⁸Li in the p3/2–p1/2 shell model with pairing and quadrupole forces, spin 1

⁸Li is modelled as one proton and three neutrons outside an inert ⁴He core, in the finite basis of the orbits 0p3/2 and 0p1/2 at ε = 0 and 3 MeV. They interact only through isovector pairing of time-reversed states, with G = 1.5 MeV (so that a J = 0 pair in one orbit gains (j + ½)G), and the force −1.5 MeV·(r₁r₂/b²)² P₂(cos θ₁₂) between distinct nucleons, for oscillator orbitals of length b. Bound E, the lowest of the 9 levels with spin I = 1.

After allowing for any numerical error, bounds are rounded outwards (lower ones down, upper ones up). Gaps come from the printed numbers.

Diagonal elements of the interaction V, in MeV:
p3/2–p3/2, J = 0…3: −4.88, −0.38, 1.13, −0.38
p3/2–p1/2, J = 1, 2: −1.88, −0.38 (T = 0) and 1.88, 0.38 (T = 1)
p1/2–p1/2, J = 0, 1: −1.50, 0
Between J = 0 pairs in p3/2, p1/2, V ≈ [−4.88, −4.77; −4.77, −1.50].

Average over all determinants of protons (p3/2)¹, neutrons (p3/2)³. Pair counts times means of the unrounded V, isospin 0 then 1, are 1.875·(−0.375) + 4.125·0.125 for p3/2–p3/2. With Σε = 0, this centroid, taken without regard to spin, is −0.19.

H is the sum over 6 pairs of V + (ε₁ + ε₂)/3, whose lowest eigenvalues, with their (J, T), are at least −7.666 (0, 1), −3.137 (1, 0), −0.376 (3, 0) and 0.181 (2, 1). So E ≥ 6·(−7.666) ≥ −46.00. By Yang's bound one pair state holds at most 4·10/(2·12) = 5/3 pairs, so filling the multiplets gives E ≥ 5·(−7.666) + 1·(−3.137) ≥ −41.47.

Minimizing ⟨H⟩ over two-body density matrices that obey necessary conditions gives a lower bound. Coupled to good angular momentum, the matrix has 15 entries, with ⟨I²⟩ = 2 (which fixes the spin only on average) and ⟨T²⟩ ≥ 2. D, Q and G require ⟨O†O⟩ ≥ 0 for O = aa, a†a† and a†a, and T1 and T2 require ⟨O†O + OO†⟩ ≥ 0 for a†a†a† and a†a†a, in blocks labelled by the rank and isospin of O. Where a row's optimum clearly violates a block not yet imposed, one is named. The last row gives up isospin averaging, to fix exactly Z = 1 valence proton.
conditions | blocks, largest size | E ≥ | gap | violated eigenvalue | time
D | 6, 3 | −28.60 | 733% | G(1, 0): −0.66 | 20 ms
DQ | 12, 3 | −28.60 | 733% | G(1, 0): −0.66 | 20 ms
DG | 14, 4 | −13.97 | 304% | T2(3/2, 1/2): −0.062 | 30 ms
DQG | 20, 4 | −13.97 | 304% | T2(3/2, 1/2): −0.062 | 40 ms
+T1 | 27, 5 | −13.97 | 304% | T2(3/2, 1/2): −0.062 | 30 ms
+T2 | 36, 17 | −12.60 | 264% | – | 70 ms
+sharp Z | 40, 33 | −7.16 | 104% | – | 0.2 s
From above, diagonalization (24 states, 20 ms) gives −3.60. So −7.16 ≤ E ≤ −3.60 MeV, with the lower bound from the +sharp Z row, whose own certificate isn't printed. Gaps to that upper bound are shares of 3.41 MeV, the trial state's gain below the centroid.

In the trial state, the DQG certificate's squares make up its gap of 10.37 MeV (G 88%, D 12%). Of its 8 G blocks, these matter most. Listed, from unrounded values, are the lowest eigenvalue at the DQ optimum, the MeV lost if the block is dropped, its squares' value in the trial state, and the main transitions in its leading square.
block | eigenvalue | loss | value | transitions
(1, 0) | −0.66 | 4.7 | 5.40 | 56% p1/2→p3/2, 21% p3/2→p1/2, 17% p1/2→p1/2
(3, 0) | −0.15 | 1.8 | 2.96 | 100% p3/2→p3/2
(2, 0) | −0.37 | 0.70 | 0.79 | 69% p1/2→p3/2, 31% p3/2→p1/2

The orbits' occupations (uncertified), and the number of pairs in the fullest J = 0 isotriplet:
optimum | p3/2 | p1/2 | pairs
DQ | 2.68 | 1.32 | 3.99
DQG | 3.32 | 0.68 | 1.90
+T1 | 3.32 | 0.68 | 1.90
+T2 | 3.38 | 0.62 | 1.73
diagonalization | 3.12 | 0.88 | 0.84

The lowest level of each of these spins, with the same H, has these two lower bounds and upper bound:
I | DQG | +T2, proton number fixed exactly | E ≤
0 | −15.09 | −5.30 | −2.88
1 | −13.97 | −7.16 | −3.60
2 | −11.64 | −6.05 | −5.21
3 | −6.35 | −1.89 | −1.35
4 | 2.10 | 5.24 | 5.26
These figures can't order I = 0 or 1 against I = 2. Above the I = 2 level, I = 3 lies at 3.32 to 4.70 and I = 4 lies at 10.45 to 11.31 MeV.